Certified correlations of the spin-(1, ½) XY chain with single-ion anisotropy

Each cell n ∈ ℤ has spins aₙ and bₙ of lengths 1 and ½ (ħ = 1), and

H = Σₙ [−aˣₙbˣₙ − bˣₙaˣₙ₊₁ − 0.75 (aʸₙbʸₙ + bʸₙaʸₙ₊₁) − (aᶻₙ)²].

Bound the mean of O = (aᶻₙ)², averaged over n, in every ground state, and then other correlations.

Bounds, including those on probabilities, are rounded outwards (lower ones down, upper ones up). Widths and probabilities come from the printed bounds.

The spectrum of O runs from 0 to 1. A matrix-product state of bond dimension χ = 32 has energy at most U = −1.6784 per cell. A ground state of H is a trial state for H + tΣₙO, so if that operator's energy is at least L(t), then t⟨O⟩ ≥ L(t) − U.

For t = 0.25, that operator is the sum of the translates of

K = −0.24 aˣ₁bˣ₁ − 0.76 aˣ₂bˣ₂ − 0.76 bˣ₁aˣ₂ − 0.24 bˣ₂aˣ₃ − 0.4 aʸ₁bʸ₁ − 0.35 aʸ₂bʸ₂ − 0.36 bʸ₁aʸ₂ − 0.39 bʸ₂aʸ₃ − 0.12 (aᶻ₁)² − 0.51 (aᶻ₂)² − 0.12 (aᶻ₃)².

The sectors of K begin at −1.513 for even parity under Π(−1)^(s − m) and −1.510 for odd. So ⟨O⟩ ≥ (−1.513 + 1.6784)/0.25 ≥ 0.661.

For t = −0.25, take

K = −0.3 aˣ₁bˣ₁ − 0.7 aˣ₂bˣ₂ − 0.7 bˣ₁aˣ₂ − 0.3 bˣ₂aˣ₃ − 0.4 aʸ₁bʸ₁ − 0.35 aʸ₂bʸ₂ − 0.4 bʸ₁aʸ₂ − 0.35 bʸ₂aʸ₃ − 0.2 (aᶻ₁)² − 0.85 (aᶻ₂)² − 0.2 (aᶻ₃)².

The sectors of K begin at −1.8752 for even parity and −1.862 for odd. So ⟨O⟩ ≤ (−1.876 + 1.6784)/(−0.25) ≤ 0.791.

Averaged over translations, any state's density matrix on the consecutive sites a₁, b₁, a₂, b₂, a₃, b₃ (written a₁…b₃) has equal marginals on its first and last four spins. Minimizing the energy over all such matrices, at round values of t picked with hindsight from the optimization below, gives:

t | L(t) | ⟨O⟩
−0.5 | −2.060 | ≤ 0.764
−0.2 | −1.8279 | ≤ 0.748
−0.1 | −1.7538 | ≤ 0.754
0.1 | −1.6107 | ≥ 0.677
0.2 | −1.5420 | ≥ 0.682
0.5 | −1.350 | ≥ 0.656

With t optimized for each side, and shown rounded, the interval closes as follows. Each row rests on separate certificates, which are not printed. Widths are fractions of the operator's spectral range.

best cluster tried of each length, by L(0) | L(0) | best t (lower, upper) | ⟨O⟩ | width | time
a₁b₁a₂ | −1.707 | 0.42, −0.73 | 0.625 to 0.845 | 22% | 0.03 s
a₁…b₂ | −1.704 | 0.52, −0.65 | 0.634 to 0.811 | 18% | 0.05 s
a₁…a₃ | −1.6867 | 0.29, −0.33 | 0.666 to 0.773 | 11% | 0.1 s
a₁…b₃ | −1.6813 | 0.17, −0.18 | 0.682 to 0.748 | 6.6% | 0.6 s

Without any U, a₁…b₃ allows 0 to 1; with U = −1.618 (χ = 1), 0.549 to 0.852; with U = −1.6754 (χ = 2), 0.667 to 0.761.

The same method bounds other means. The last two columns, from the density matrix that gives L(0) and from the trial state, are uncertified.

operator | spectral range | proved on a₁…b₃ | width | at L(0) | trial state
aˣₙbˣₙ | 1 | 0.388 to 0.436 | 4.8% | 0.414 | 0.417
aʸₙbʸₙ | 1 | 0.066 to 0.118 | 5.2% | 0.092 | 0.089
(aᶻₙ)² | 1 | 0.682 to 0.748 | 6.6% | 0.715 | 0.711
aᶻₙbᶻₙ | 1 | −0.161 to −0.088 | 7.3% | −0.125 | −0.117
aˣₙaˣₙ₊₁ | 2 | 0.678 to 0.808 | 6.5% | 0.747 | 0.759
aᶻₙaᶻₙ₊₁ | 2 | −0.059 to 0.102 | 8.1% | 0.020 | −0.010
aʸₙaʸₙ₊₁ | 2 | −0.012 to 0.068 | 4.0% | 0.020 | 0.034
bˣₙbˣₙ₊₁ | 0.5 | 0.176 to 0.219 | 8.6% | 0.199 | 0.204
bᶻₙbᶻₙ₊₁ | 0.5 | −0.003 to 0.031 | 6.8% | 0.014 | 0.007

These averages over n have consequences. The spin aₙ has z component 0 with mean probability 25.2 to 31.8%. The signs of ⟨aᶻₙaᶻₙ₊₁⟩, ⟨aʸₙaʸₙ₊₁⟩ and ⟨bᶻₙbᶻₙ₊₁⟩ stay open.